Young-diagram inequalities for an SU(4) strip with four sites and four triangles per cell

For each n ∈ ℤ, the sites aₙ, bₙ, cₙ and dₙ have four states (colours), P swaps two sites, and

H = Σₙ [P(aₙ, bₙ) + P(bₙ, dₙ) + P(aₙ, cₙ) + P(cₙ, dₙ) + P(aₙ, dₙ) + P(bₙ, aₙ₊₁) + P(dₙ, bₙ₊₁) + P(dₙ, aₙ₊₁)].

Bound the ground-state energy per cell, e, in exact rationals.

Bounds and percentage ranges are rounded outwards (lower ends down, upper ends up), but values after ≈ are rounded to the nearest. The gap and percentages come from the printed bounds.

Averaged over n, let x = ⟨P(aₙ, bₙ) + P(bₙ, dₙ)⟩/2, y = ⟨P(aₙ, cₙ) + P(cₙ, dₙ)⟩/2, z = ⟨P(aₙ, dₙ)⟩, u = ⟨P(bₙ, aₙ₊₁) + P(dₙ, bₙ₊₁)⟩/2 and v = ⟨P(dₙ, aₙ₊₁)⟩, so that e = 2x + 2y + z + 2u + v. A block here is two groups of sites, with one coupling inside each and one between them. The sum P(A) of all swaps in a group equals Σ(column − row) over the boxes of its Young diagram, which has at most four rows and is written by row lengths. The swaps across are P(A; B) = P(A ∪ B) − P(A) − P(B), and α⊗β → γ gives the diagrams of A, B and A ∪ B. A block's lowest level, averaged over its images under the lattice's symmetries, is a linear inequality on the means, and a linear program combines these.

Single bonds give x ≥ −1, y ≥ −1, z ≥ −1, u ≥ −1 and v ≥ −1, so e ≥ −2 − 2 − 1 − 2 − 1 = −8. Such blocks of three or four gain nothing in x, y, z, u and v alone.

Blocks of five sites:
- P(a₁, b₁, c₁, b₂; d₁) is least for [211]⊗[1] → [2111], at −5 + 2 = −3, so x + y + z + u ≥ −3 (the last optimum had −4).
- P(b₁, c₁, a₂, b₂; d₁) is least for [211]⊗[1] → [2111], at −5 + 2 = −3, so x + y + u + v ≥ −3 (was −4).
Then e = (x + y + z + u) + (x + y + u + v) ≥ −3 − 3 = −6. An optimal point is x = −3/4, y = −3/4, z = −3/4, u = −3/4, v = −3/4.

Blocks of up to six sites:
- P(a₁, b₁, c₁, a₂, b₂; d₁) is least for [221]⊗[1] → [2211], at −5 + 2 = −3, tied with [311]⊗[1] → [3111], so x + y + z + u + v ≥ −3 (was −15/4).
- P(d₁, a₂, d₂, a₃; b₂) is least for [211]⊗[1] → [2111], at −5 + 2 = −3, so x + u ≥ −3/2.
- 2P(a₁, d₁; c₁) − P(a₁, d₁) is least for [11]⊗[1] → [111], at 2(−3 + 1) − (−1) = −3, tied with [2]⊗[1] → [21], so 4y − z ≥ −3.
Then e = (1/5)(x + y + z + u) + (x + y + z + u + v) + (4/5)(x + u) + (1/5)(4y − z) ≥ −3/5 − 3 − 6/5 − 3/5 = −27/5 = −5.4. An optimal point is x = −9/10, y = −9/10, z = −3/5, u = −3/5, v = 0.

Bring in the uncoupled p = ⟨P(bₙ, cₙ)⟩ and q = ⟨P(bₙ, cₙ₊₁) + P(cₙ, bₙ₊₁)⟩/2, which must cancel in the end:
- 2P(b₁, c₁; a₁) − P(b₁, c₁) is least for [11]⊗[1] → [111], at 2(−3 + 1) − (−1) = −3, tied with [2]⊗[1] → [21], so 2x + 2y − p ≥ −3.
- P(d₁, a₂, c₂, d₂, a₃; b₂) is least for [221]⊗[1] → [2211], at −5 + 2 = −3, tied with [311]⊗[1] → [3111], so 2x + 2u + p ≥ −3.
- P(c₁, d₁, a₂, d₂, a₃; b₂) is least for [221]⊗[1] → [2211], at −5 + 2 = −3, tied with [311]⊗[1] → [3111], so 2x + 2u + q ≥ −3.
- 2P(c₁, b₂; d₁) − P(c₁, b₂) is least for [11]⊗[1] → [111], at 2(−3 + 1) − (−1) = −3, tied with [2]⊗[1] → [21], so 2y + 2u − q ≥ −3.
Then e = (1/13)(x + y + z + u) + (x + y + z + u + v) + (2/13)(2x + 2y − p) + (2/13)(2x + 2u + p) + (2/13)(2x + 2u + q) + (1/13)(4y − z) + (2/13)(2y + 2u − q) ≥ −3/13 − 3 − 6/13 − 6/13 − 6/13 − 3/13 − 6/13 = −69/13 ≈ −5.3077. An optimal point is x = −9/13, y = −12/13, z = −9/13, u = −9/13, v = 0, p = −3/13, q = −3/13.

Bring in the uncoupled r = ⟨P(bₙ, bₙ₊₁)⟩, which must cancel in the end:
- P(a₁, c₁, a₂, b₂; b₁, d₁) is least for [211]⊗[2] → [2211], at −5 + 2 − 1 = −4, tied with [22]⊗[11] → [2211], [22]⊗[2] → [222] and [31]⊗[11] → [3111], so x + y + z + 2u + v + p + r ≥ −4.
- 3P(b₁, c₁, d₁; a₁, b₂) + P(b₁, c₁, d₁) is least for [111]⊗[2] → [2111], at 3(−5 + 3 − 1) + (−3) = −12, tied with [21]⊗[11] → [2111], so 4x + 4y + 3z + 3u + p + 3q + 3r ≥ −12.
- 3P(b₁, c₁, b₂; d₁) − P(b₁, c₁, b₂) is least for [111]⊗[1] → [1111], at 3(−6 + 3) − (−3) = −6, tied with [21]⊗[1] → [211] and [3]⊗[1] → [31], so 3x + 3y + 3u − p − q − r ≥ −6.
- 2P(a₁, d₁, b₂; b₁, c₁) − P(b₁, c₁) is least for [111]⊗[2] → [2111], at 2(−5 + 3 − 1) − 1 = −7, tied with [21]⊗[11] → [2111] and [21]⊗[2] → [221], so 4x + 4y − p + 2q + 2r ≥ −7.
- P(c₁, d₁, a₂, c₂; b₁, b₂) is least for [211]⊗[2] → [2211], at −5 + 2 − 1 = −4, tied with [22]⊗[11] → [2211], [22]⊗[2] → [222] and [31]⊗[11] → [3111], so x + u + p + q ≥ −2.
Then e = (351/404)(x + y + z + u + v) + (53/404)(x + y + z + 2u + v + p + r) + (5/404)(4x + 4y + 3z + 3u + p + 3q + 3r) + (23/101)(3x + 3y + 3u − p − q − r) + (3/101)(4x + 4y − p + 2q + 2r) + (23/202)(x + u + p + q) + (7/404)(2x + 2u + q) + (15/404)(4y − z) ≥ −1053/404 − 53/101 − 15/101 − 138/101 − 21/101 − 23/101 − 21/404 − 45/404 = −2119/404 ≈ −5.2450. An optimal point is x = −283/404, y = −373/404, z = −70/101, u = −251/404, v = −25/404, p = −65/202, q = −36/101, r = −23/404.

All two-group blocks of up to six among seven consecutive sites (ordered a₁, b₁, c₁, d₁, a₂, …), with 16 unknowns, give e ≥ −99/19 ≈ −5.2105 from 11 inequalities, a separate certificate that is not printed. The uncoupled p, q and r were picked with hindsight, by trying subsets of the means in this program's certificate.

From above, take products of antisymmetrized blocks. A swap is −1 inside one, and between blocks its mean is the chance of equal colours. Periods of 1, 2 and 3 cells were searched.
- Single sites, repeated every cell: give colour 1 to a₁, colour 2 to b₁, c₁ and colour 3 to d₁. Then x = 0, y = 0, z = 0, u = 0 and v = 0, so e ≤ 0.
- Pairs, repeated every cell: antisymmetrize a₁b₁ in colours {1, 2} and c₁d₁ in colours {3, 4}. Then x = (−1 + 0)/2 = −1/2, y = (−1 + 0)/2 = −1/2, z = 0, u = (0 + 1/2)/2 = 1/4 and v = 0, so e ≤ −3/2 = −1.5.
- Up to four sites, repeated every cell: antisymmetrize a₁b₁c₁d₁ in a singlet. Then x = −1, y = −1, z = −1, u = 1/4 and v = 1/4, so e ≤ −17/4 = −4.25.

Numerically, weighted clusters of 8 sites certify e ≥ −4.904 (0.5 s for the best cluster tried), and a matrix-product state of bond dimension 32 certifies e ≤ −4.625 (6 s). The gap between the rational bounds −99/19 (from all two-group blocks) and −17/4 is 0.9605, about 14% of the best upper bound's depth below the infinite-temperature energy of 2. By the numerical bounds, the rational lower bound's own error is 31 to 61% of that gap.

The matrix-product state has x = −0.886, y = −0.927, z = −0.878, u = −0.066, v = 0.011, p = −0.870, q = 0.169 and r = 0.487 (uncertified). Its excess over −2119/404, which includes its own error, is the sum of each inequality's slack times its multiplier:

inequality | slack | multiplier | product
x + y + z + u + v ≥ −3 | 0.254 | 351/404 | 0.221
x + y + z + 2u + v + p + r ≥ −4 | 0.805 | 53/404 | 0.106
4x + 4y + 3z + 3u + p + 3q + 3r ≥ −12 | 3.014 | 5/404 | 0.037
3x + 3y + 3u − p − q − r ≥ −6 | 0.577 | 23/101 | 0.131
4x + 4y − p + 2q + 2r ≥ −7 | 1.930 | 3/101 | 0.057
x + u + p + q ≥ −2 | 0.347 | 23/202 | 0.040
2x + 2u + q ≥ −3 | 1.265 | 7/404 | 0.022
4y − z ≥ −3 | 0.170 | 15/404 | 0.006

These products, from the rounded means, add up to 0.620.

With coupling J on the v bonds, e = 2x + 2y + z + 2u + Jv. Leaving out the uncoupled pairs, the inequalities above give:

J | optimal x, y, z, u, v | e ≥
0 to 6/5 | −9/10, −9/10, −3/5, −3/5, 0 | −27/5
6/5 to 2 | −3/4, −3/4, 0, −3/4, −3/4 | −9/2 − (3/4)J
2 to 4 | −3/4, −3/4, 0, −1/2, −1 | −4 − J